Certified bond orders and spin correlations of a C₁₂H₁₂ hydrocarbon with one square in the Hubbard model

The molecule is C₁₂H₁₂, with the SMILES C=CC1=CC(=C(C=C)C=C)C1=C. Its 12 carbons, numbered in that order, have one π orbital each, and the 12 bonds are 1–2–…–8, 9–10, 11–12, 3–11, 5–11 and 6–9. The Hamiltonian is H = −t Σ hᵢⱼ + U Σ nᵢ↑nᵢ↓, where hᵢⱼ = Σσ (c†ᵢσ cⱼσ + h.c.) hops along a bond. Here t = 1 and U = 2, so energies are in units of t.

Consider the lowest state of this finite lattice model with 12 π electrons and total spin S = Sᶻ = 0, or the equal mixture if there are several. We bound its expectation values of 12 local operators X, such as h₇₈, n₁↑n₁↓ and S₇·S₈. A bond's order is ⟨hᵢⱼ⟩/2.

Bounds are rounded outwards (lower ones down, upper ones up). Ratios and percentages come from the printed numbers.

The Hückel levels are ±2.424, ±1.797, ±1.168, ±1, ±0.668 and ±0.294, so 12 free electrons close a shell below a gap of 0.588. Atom by atom, the frontier orbitals are (0.44, 0.13, −0.41, −0.28, 0.32, 0.35, −0.11, −0.38, −0.11, −0.38, 0.03, 0.09) at −0.294 and (0.44, −0.13, −0.41, 0.28, 0.32, −0.35, −0.11, 0.38, −0.11, 0.38, −0.03, 0.09) at 0.294. A Lanczos vector of spin 0 over 853,776 determinants shows that the lowest singlet has ⟨H⟩ ≤ −9.7635, against −8.8460 for the best determinant found, a correlation energy of 0.9175. So that singlet's ⟨X⟩ lies between the least and greatest values over all moments that obey its ceiling on ⟨H⟩, make ⟨A†B⟩ a positive semidefinite matrix, and have ⟨A†Z⟩ = 0 for Z = Σnᵢ − 12 and the total Sᶻ and S⁺. They are also invariant under spin rotations, particle–hole conjugation and the symmetry (7↔9, 8↔10). A and B run over 1, cᵢσ, nᵢ, nᵢ↑nᵢ↓, cᵢ↑cᵢ↓ and the spins Sᵢ and the families below, together with adjoints, spin-rotated images and i ↔ j.

level | added | moments | ⟨H⟩ ≥ | room under the ceiling | room/correlation energy | seconds for all X
1 | nᵢ↓cᵢ↑ on the 12 atoms | 296 | −10.2860 | 0.5225 | 57% | 1.3
2 | Sᶻᵢcⱼ↑ + S⁻ᵢcⱼ↓ on the 12 bonds | 545 | −9.9876 | 0.2241 | 24% | 4.5
3 | Sᶻᵢcₖ↑ + S⁻ᵢcₖ↓ on the 14 pairs i, k two bonds apart; nᵢcⱼ↑ on the 12 bonds; c†ᵢσ cⱼσ′ and cᵢσ cⱼσ′ on the 12 bonds | 1833 | −9.8719 | 0.1084 | 12% | 80
4 | stationarity conditions, ⟨[H, A†B]⟩ = 0, true of any eigenstate, for A and B of the form cᵢ↑ or nᵢ↓cᵢ↑ | 1885 | −9.8689 | 0.1054 | 11% | 89

Each end of each interval on ⟨X⟩ has its own verified certificate.

X | free electrons | level 1 | level 2 | level 3 | level 4 | symmetry-averaged trial state
h₁₂ | 1.726 | [0.43, 1.99] | [0.87, 1.92] | [1.095, 1.837] | [1.244, 1.701] | 1.587
h₂₃ | 0.959 | [0.01, 1.74] | [0.32, 1.52] | [0.494, 1.351] | [0.662, 1.184] | 0.888
h₃₄ | 1.316 | [−0.06, 1.82] | [0.44, 1.67] | [0.721, 1.561] | [0.857, 1.443] | 1.241
h₃,₁₁ | 0.680 | [−0.27, 1.54] | [0.06, 1.28] | [0.255, 1.098] | [0.441, 0.935] | 0.669
h₅,₁₁ | 0.666 | [−0.27, 1.53] | [0.05, 1.25] | [0.237, 1.062] | [0.432, 0.889] | 0.641
h₇₈ | 1.765 | [0.86, 1.92] | [1.17, 1.85] | [1.307, 1.784] | [1.424, 1.687] | 1.614
h₇₈ − h₅,₁₁ | 1.099 | [−0.25, 1.91] | [0.18, 1.59] | [0.427, 1.399] | [0.640, 1.179] | 0.973
n₁↑n₁↓ | 0.250 | [0.00, 0.38] | [0.03, 0.27] | [0.064, 0.218] | [0.100, 0.173] | 0.141
n₆↑n₆↓ | 0.250 | [0.03, 0.38] | [0.088, 0.287] | [0.116, 0.252] | [0.149, 0.231] | 0.186
S₁·S₃ | 0.000 | [−0.69, 0.69] | [−0.41, 0.63] | [−0.101, 0.142] | [−0.094, 0.131] | 0.052
S₅·S₁₁ | −0.042 | [−0.67, 0.67] | [−0.35, 0.11] | [−0.229, 0.057] | [−0.214, 0.048] | −0.061
S₇·S₈ | −0.292 | [−0.68, 0.68] | [−0.56, −0.26] | [−0.519, −0.316] | [−0.467, −0.363] | −0.434

Level 2 proves that bond 7–8 has a higher order than 5–11. Level 3 proves that the interaction lowers ⟨n₁↑n₁↓⟩ and that the interaction lowers ⟨S₇·S₈⟩. Level 4 proves that the interaction lowers ⟨n₆↑n₆↓⟩. No level proves that the spins on atoms 1 and 3 are ferromagnetically correlated, as in the trial state. Subtracting level 4's intervals of h₇₈ and h₅,₁₁ would give [0.535, 1.255], 1.34 times as wide as bounding the difference itself. Stationarity narrows the intervals by 7% for S₁·S₃ up to 53% for n₁↑n₁↓.

A worse trial state raises the ceiling. At level 3 the interval for h₅,₁₁ then grows like this:

ceiling raised by | room | interval | width/√room
0 | 0.1084 | [0.237, 1.062] | 2.5
0.1 | 0.2084 | [0.074, 1.212] | 2.5
0.3 | 0.4084 | [−0.162, 1.415] | 2.5
2 | 2.1084 | [−1.193, 1.992] | 2.2

From the first row to the third, the width goes as the room to the power 0.49, near the ½ expected if the least energy at fixed ⟨X⟩ is quadratic in ⟨X⟩.